⁷⁴Ni in the p3/2–f5/2–p1/2–g9/2 shell model with a contact force, spin 0

⁷⁴Ni is modelled as 18 neutrons outside an inert ⁵⁶Ni core, in the finite basis of the orbits 1p3/2, 0f5/2, 1p1/2 and 0g9/2 at ε = 0, 0.8, 1.1 and 3.5 MeV. They interact only through the contact force −C b³ δ(r₁ − r₂), for oscillator orbitals of length b, with C = 80 MeV. Bound E, the lowest of the 28 levels with spin I = 0 and either parity.

Bounds are rounded outwards (lower ones down, upper ones up). Gaps come from the printed numbers, and each set of other percentages is rounded to sum to 100%, counting any unlisted rest.

Some diagonal elements of the interaction V, in MeV:
f5/2–f5/2, J = 0, 2, 4: −2.92, −0.67, −0.28
f5/2–p1/2, J = 2, 3: −0.66, 0
f5/2–g9/2, J = 2…7: 0, −0.21, 0, −0.45, 0, −1.19
p1/2–p1/2, J = 0: −1.44
p1/2–g9/2, J = 4, 5: 0, −0.46
g9/2–g9/2, J = 0, 2, 4, 6, 8: −3.83, −0.93, −0.48, −0.29, −0.15
Between J = 0 pairs in p3/2, f5/2, p1/2, g9/2, V ≈ [−2.88, −1.34, −2.04, −1.61; −1.34, −2.92, −0.95, −3.14; −2.04, −0.95, −1.44, −1.14; −1.61, −3.14, −1.14, −3.83].

Average over all determinants of (p3/2)⁴ (f5/2)⁶ (p1/2)² (g9/2)⁶. Pair counts times means of the unrounded V are 6·(−0.960) for p3/2–p3/2, 24·(−0.274) for p3/2–f5/2, 8·(−0.720) for p3/2–p1/2, 24·(−0.255) for p3/2–g9/2, 15·(−0.584) for f5/2–f5/2, 12·(−0.274) for f5/2–p1/2, 36·(−0.405) for f5/2–g9/2, 1·(−1.441) for p1/2–p1/2, 12·(−0.255) for p1/2–g9/2 and 15·(−0.425) for g9/2–g9/2. With Σε = 28, this centroid, taken without regard to spin, is −33.72.

H is the sum over 153 pairs of V + (ε₁ + ε₂)/17, whose lowest eigenvalues are at least −8.029 (J = 0⁺), −2.529 (J = 0⁺), −2.510 (J = 2⁺), −1.137 (J = 2⁺), −1.004 (J = 4⁺), −0.938 (J = 7⁻), −0.899 (J = 3⁻), −0.858 (J = 5⁻), −0.161 (J = 2⁺) and −0.103 (J = 4⁺). So E ≥ 153·(−8.029) ≥ −1228.44. By Yang's bound one pair state holds at most 18·6/(2·22) = 27/11 pairs, so filling the multiplets gives E ≥ (27/11)·(−8.029) + (27/11)·(−2.529) + (135/11)·(−2.510) + (135/11)·(−1.137) + (243/11)·(−1.004) + (405/11)·(−0.938) + (189/11)·(−0.899) + 27·(−0.858) + (135/11)·(−0.161) + (90/11)·(−0.103) ≥ −168.82.

Minimizing ⟨H⟩ over two-body density matrices that obey necessary conditions gives a lower bound. Coupled to good angular momentum, the matrix has 65 entries, with ⟨I²⟩ = 0. D, Q and G require ⟨O†O⟩ ≥ 0 for O = aa, a†a† and a†a, and T1 and T2 require ⟨O†O + OO†⟩ ≥ 0 for a†a†a† and a†a†a, in blocks labelled by the rank and parity of O. Where a row's optimum clearly violates a block not yet imposed, one is named.
conditions | blocks, largest size | E ≥ | gap | violated eigenvalue | time
D | 13, 6 | −781.781 | 8772% | G(1⁺): −27 | 40 ms
DQ | 26, 6 | −59.456 | 205% | G(1⁺): −0.43 | 50 ms
DG | 29, 9 | −42.872 | 8.5% | Q(0⁺): −0.46 | 0.1 s
DQG | 42, 9 | −42.229 | 0.91% | T2(3/2⁺): −0.028 | 0.1 s
+T1 | 63, 16 | −42.229 | 0.91% | T2(3/2⁺): −0.028 | 0.3 s
+T2 | 88, 50 | −42.158 | 0.071% | – | 1 s
From above, seniority 0 (9 states, 7 ms) gives −42.147 and diagonalization in the better parity sector (365 states, 0.1 s) gives −42.152. So −42.158 ≤ E ≤ −42.152 MeV, with the lower bound from the +T2 row, whose own certificate isn't printed. Gaps to that upper bound are shares of 8.432 MeV, the trial state's gain below the centroid.

In the trial state, the DQG certificate's squares make up its gap of 0.077 MeV (Q 82%, G 18%). Of its 16 G blocks, these matter most. Listed, from unrounded values, are the lowest eigenvalue at the DQ optimum, the MeV lost if the block is dropped, its squares' value in the trial state, and the main transitions in its leading square (where that is well determined).
block | eigenvalue | loss | value | transitions
(1⁺) | −0.43 | 0.47 | <0.001 | –
(3⁺) | −0.33 | 0.061 | <0.001 | 58% g9/2→g9/2, 18% f5/2→f5/2, 17% p3/2→p3/2
(2⁻) | −0.17 | 0.0057 | 0.002 | 81% g9/2→f5/2, 19% f5/2→g9/2
(3⁻) | −0.19 | 0.0053 | 0.003 | 52% g9/2→p3/2, 33% g9/2→f5/2, 8% f5/2→g9/2

The orbits' occupations (uncertified), and the number of pairs in the fullest J = 0 state:
optimum | p3/2 | f5/2 | p1/2 | g9/2 | pairs
DQ | 3.38 | 5.23 | 1.57 | 7.82 | 4.88
DQG | 3.83 | 5.53 | 1.88 | 6.76 | 2.22
+T1 | 3.83 | 5.53 | 1.88 | 6.76 | 2.22
+T2 | 3.83 | 5.52 | 1.88 | 6.77 | 2.22
seniority 0 | 3.83 | 5.52 | 1.88 | 6.78 | 2.22
diagonalization | 3.83 | 5.52 | 1.88 | 6.77 | 2.22

With ⟨H⟩ ≤ −42.15 added, the last rung proves that the lowest state has, on average, 3.79 to 3.86 nucleons in p3/2, 5.47 to 5.57 in f5/2, 1.85 to 1.91 in p1/2 and 6.70 to 6.84 in g9/2. So f5/2 holds at least 0.43 fewer than the 6 of simple filling.